Lattice gas on the triangular bilayer, with V₁, V₁′, V₂ and V₃

The infinite triangular bilayer consists of the integer points (x, y, z) with z = 0 or 1, with metric R² = x² + xy + y² + z². Each site has an occupation n = 0 or 1, and H = Σ V nᵢnⱼ, counting each pair once, with couplings labelled by symmetry class.

class | R² | example | pairs per site
1 | 1 | (0,0,0) to (1,0,0), Δz = 0 | 3
1′ | 1 | (0,0,0) to (0,0,1), Δz = ±1 | 1/2
2 | 2 | (0,0,0) to (1,0,1) | 3
3 | 3 | (0,0,0) to (1,1,0) | 3

Bound the least energy per site E₀ at each density θ from 0 to 1/2, for (V₁, V₁′, V₂, V₃) = (3, 3, 1, −1), (8, 3, 2, −5), (4, −2, −2, 1) and (20, 20, 3, 2).

With spatial averages θ = ⟨n⟩ and P = ⟨nᵢnⱼ⟩, the energy per site is E = 3V₁P₁ + (1/2)V₁′P₁′ + 3V₂P₂ + 3V₃P₃. An inequality that holds in every state of a small cluster can be averaged over all the cluster's symmetry images. That makes it a linear constraint on these moments in any configuration, periodic or not. Below, a, b, c, … are the values on a cluster's sites, in order, and brackets give the classes of their pairs. Coexisting domains of two structures attain the chord between their points (θ, E). Kanamori's method proves a chord to be E₀ by writing E minus the chord as a sum of nonnegative terms.

For (3, 3, 1, −1), E = 9P₁ + (3/2)P₁′ + 3P₂ − 3P₃. A search of periodic cells suggests these structures, with moments (θ, P₁, P₁′, P₂, P₃):
I: the empty lattice; (0, 0, 0, 0, 0); E = 0
II: particles only at (0,0,1), with periods (1,1,0), (−1,2,0) (6-site cell); (1/6, 0, 0, 0, 1/6); E = −1/2
III: particles only where x − y + z ≡ 0 mod 3 (6-site cell); (1/3, 0, 0, 1/6, 1/3); E = −1/2
IV: particles only at (0,0,0), (1,0,1), (0,1,1), with periods (1,1,0), (−1,2,0) (6-site cell); (1/2, 1/6, 0, 1/3, 1/2); E = 1

On the pair a (0,0,0), b (1,1,0) [in class 3], L₁ = ⟨b(1−a)⟩ = θ − P₃ ≥ 0.
Chord I–II is exact, as E + 3θ = 3L₁ + 9P₁ + (3/2)P₁′ + 3P₂ ≥ 0.
On the 6-site cluster a (0,0,0), b (1,0,0), c (0,1,0), d (0,0,1), e (1,0,1), f (0,1,1) [ab, ac, bc, de, df, ef in class 1; ad, be, cf in 1′; ae, af, bd, bf, cd, ce in 2], the integer N = a+b+c+d+e+f has ⟨N⟩ = 6θ and ⟨N²⟩ = 6θ + 12P₁ + 6P₁′ + 12P₂, so (N−1)(N−2) ≥ 0 gives L₂ = 1 − 6θ + 6P₁ + 3P₁′ + 6P₂ ≥ 0.
Chord II–III is exact, as E + 1/2 = 3L₁ + (1/2)L₂ + 6P₁ ≥ 0.
On (0,0,0), (1,0,0), (0,1,0) [all pairs in class 1], (a+b+c−1)(a+b+c−2) ≥ 0 gives L₃ = 1 − 3θ + 3P₁ ≥ 0.
On the sites of L₂, N = a+b+c+d+e+f has ⟨N⟩ = 6θ and ⟨N²⟩ = 6θ + 12P₁ + 6P₁′ + 12P₂, so (N−2)(N−3) ≥ 0 gives L₄ = 1 − 4θ + 2P₁ + P₁′ + 2P₂ ≥ 0.
Chord III–IV is exact, as E − (9θ − 7/2) = 3L₁ + 2L₃ + (3/2)L₄ ≥ 0.

So at chemical potential μ the ground state has θ = 1/6 for −3 < μ < 0 and θ = 1/3 for 0 < μ < 9. A linear program at fixed θ also bounds E₀, starting from the range that the one-site moment leaves each term alone (Fréchet's inequalities). The table gives its bound at the θ of II, III and IV as larger clusters are admitted, and the worst gap there, relative to the 5/3 by which III beats a random arrangement with the same θ, which has E = 7/6.

θ | 1/6 | 1/3 | 1/2 | gap
each term alone (Fréchet) | −1/2 | −1 | −3/2 | 150%
plus L on ≤ 3 sites | −1/2 | −1 | 0 | 60%
plus L on ≤ 6 sites | −1/2 | −1/2 | 1 | 0

For (8, 3, 2, −5), E = 24P₁ + (3/2)P₁′ + 6P₂ − 15P₃. The candidates are:
I: θ = 0, E = 0
II: θ = 1/6, E = −5/2
V: particles only where x − y ≡ 0 mod 3 (6-site cell); (1/3, 0, 1/3, 0, 1/3); E = −9/2
VI: particles only at (0,0,0), (0,0,1), (1,0,1), with periods (1,1,0), (−1,2,0) (6-site cell); (1/2, 1/6, 1/3, 1/6, 1/2); E = −2

Chord I–II is exact, as E + 15θ = 15L₁ + 24P₁ + (3/2)P₁′ + 6P₂ ≥ 0.
Chord II–V is exact, as E − (−12θ − 1/2) = 15L₁ + (1/2)L₂ + 21P₁ + 3P₂ ≥ 0.
On (0,0,0), (0,1,0), (1,0,1) [ab in 1; ac, bc in 2], (a+b+c−1)(a+b+c−2) ≥ 0 gives L₅ = 1 − 3θ + P₁ + 2P₂ ≥ 0.
Chord V–VI is exact, as E − (15θ − 19/2) = 15L₁ + (13/2)L₃ + (3/2)L₄ + (3/2)L₅ ≥ 0.
So θ = 1/6 for −15 < μ < −12 and θ = 1/3 for −12 < μ < 15.

For (4, −2, −2, 1), E = 12P₁ − P₁′ − 6P₂ + 3P₃. The candidates are:
I: θ = 0, E = 0
VII: particles only at (0,0,0), (1,0,1), with periods (2,0,0), (0,2,0) (8-site cell); (1/4, 0, 0, 1/12, 0); E = −1/2
VIII: particles only where y + z ≡ 0 mod 2 (4-site cell); (1/2, 1/6, 0, 1/3, 1/6); E = 1/2

On a (0,0,0), b (1,0,0), c (0,1,0), d (1,1,0), e (0,0,1), f (1,0,1), g (0,1,1), k (1,1,1), add these lines, whose means follow the arrows:
  b + c + f + g → 4θ
  ab + ac + bc + bd + cd + ef + eg + fg + fk + gk → 10P₁
  −(bf + cg) → −2P₁′
  −(af + ag + be + bk + ce + ck + df + dg) − 2(bg + cf) → −12P₂
  ad + ek → 2P₃
Over 2⁸ states the least sum is 0, so L₆ = 2θ + 5P₁ − P₁′ − 6P₂ + P₃ ≥ 0.
Chord I–VII is exact, as E + 2θ = L₆ + 7P₁ + 2P₃ ≥ 0.
On the centred triangle a (1,−1,0), b (−1,0,0), c (0,0,0), d (0,1,0) [ac, bc, cd in 1; ab, ad, bd in 3], N = a+b+c+d has ⟨N⟩ = 4θ and ⟨N²⟩ = 4θ + 6P₁ + 6P₃, so (N−1)(N−2) ≥ 0 gives L₇ = 1 − 4θ + 3P₁ + 3P₃ ≥ 0.
On the rhombus a (0,0,0), b (1,0,0), c (0,1,0), d (1,1,0) [ab, ac, bc, bd, cd in 1; ad in 3], N = a+b+c+d has ⟨N⟩ = 4θ and ⟨N²⟩ = 4θ + 10P₁ + 2P₃, so (N−1)(N−2) ≥ 0 gives L₈ = 1 − 4θ + 5P₁ + P₃ ≥ 0.
Chord VII–VIII is exact, as E − (4θ − 3/2) = L₆ + (1/4)L₇ + (5/4)L₈ ≥ 0.
So θ = 1/4 for −2 < μ < 4. At θ = 1/2 the linear program's bound, with Fréchet's inequalities always kept, drops from 1/2 to −1 without L₆ and 2/5 without L₇. No other single L matters there.

For (20, 20, 3, 2), E = 60P₁ + 10P₁′ + 9P₂ + 6P₃. The candidates are:
I: θ = 0, E = 0
IX: particles only at (0,0,1), with periods (2,0,0), (0,2,0) (8-site cell); (1/8, 0, 0, 0, 0); E = 0
VII: θ = 1/4, E = 3/4
III: θ = 1/3, E = 7/2
VIII: θ = 1/2, E = 14

Chord I–IX is exact, as E = 60P₁ + 10P₁′ + 9P₂ + 6P₃ ≥ 0.
On a (1,0,0), b (2,0,0), c (0,1,0), d (1,1,0), e (2,1,0), f (0,2,0), g (1,2,0), k (1,0,1), l (2,0,1), m (0,1,1), o (1,1,1), p (2,1,1), r (0,2,1), s (1,2,1), add:
  −(a + b + c + e + f + g + k + l + m + p + r + s) − 2(d + o) → −16θ
  ab + ac + ad + bd + be + cd + cf + de + df + dg + eg + fg + kl + km + ko + lo + lp + mo + mr + op + or + os + ps + rs → 24P₁
  2do + ak + bl + cm + ep + fr + gs → 8P₁′
  al + am + ao + bk + bo + bp + ck + co + cr + dk + dl + dm + dp + dr + ds + el + eo + es + fm + fo + fs + go + gp + gr → 24P₂
  ae + af + bc + bg + cg + ef + kp + kr + lm + ls + ms + pr → 12P₃
Over 2¹⁴ states the least sum is −2, so L₉ = 1 − 8θ + 12P₁ + 4P₁′ + 12P₂ + 6P₃ ≥ 0.
Chord IX–VII is exact, as E − (6θ − 3/4) = (3/4)L₉ + 51P₁ + 7P₁′ + (3/2)P₃ ≥ 0.
Chord VII–III is exact, as E − (33θ − 15/2) = (3/2)L₂ + 6L₈ + 21P₁ + (11/2)P₁′ ≥ 0.
Chord III–VIII is exact, as E − (63θ − 35/2) = 7L₃ + (9/2)L₄ + 6L₈ + (11/2)P₁′ ≥ 0.
So θ = 1/8 for 0 < μ < 6, θ = 1/4 for 6 < μ < 33 and θ = 1/3 for 33 < μ < 63. At θ = 1/2 the linear program's bound drops from 14 to 137/10 without L₃ and 25/2 without L₄. No other single L matters there.

The searches whose results were kept took 0.5 s, with candidate clusters and inequalities already listed.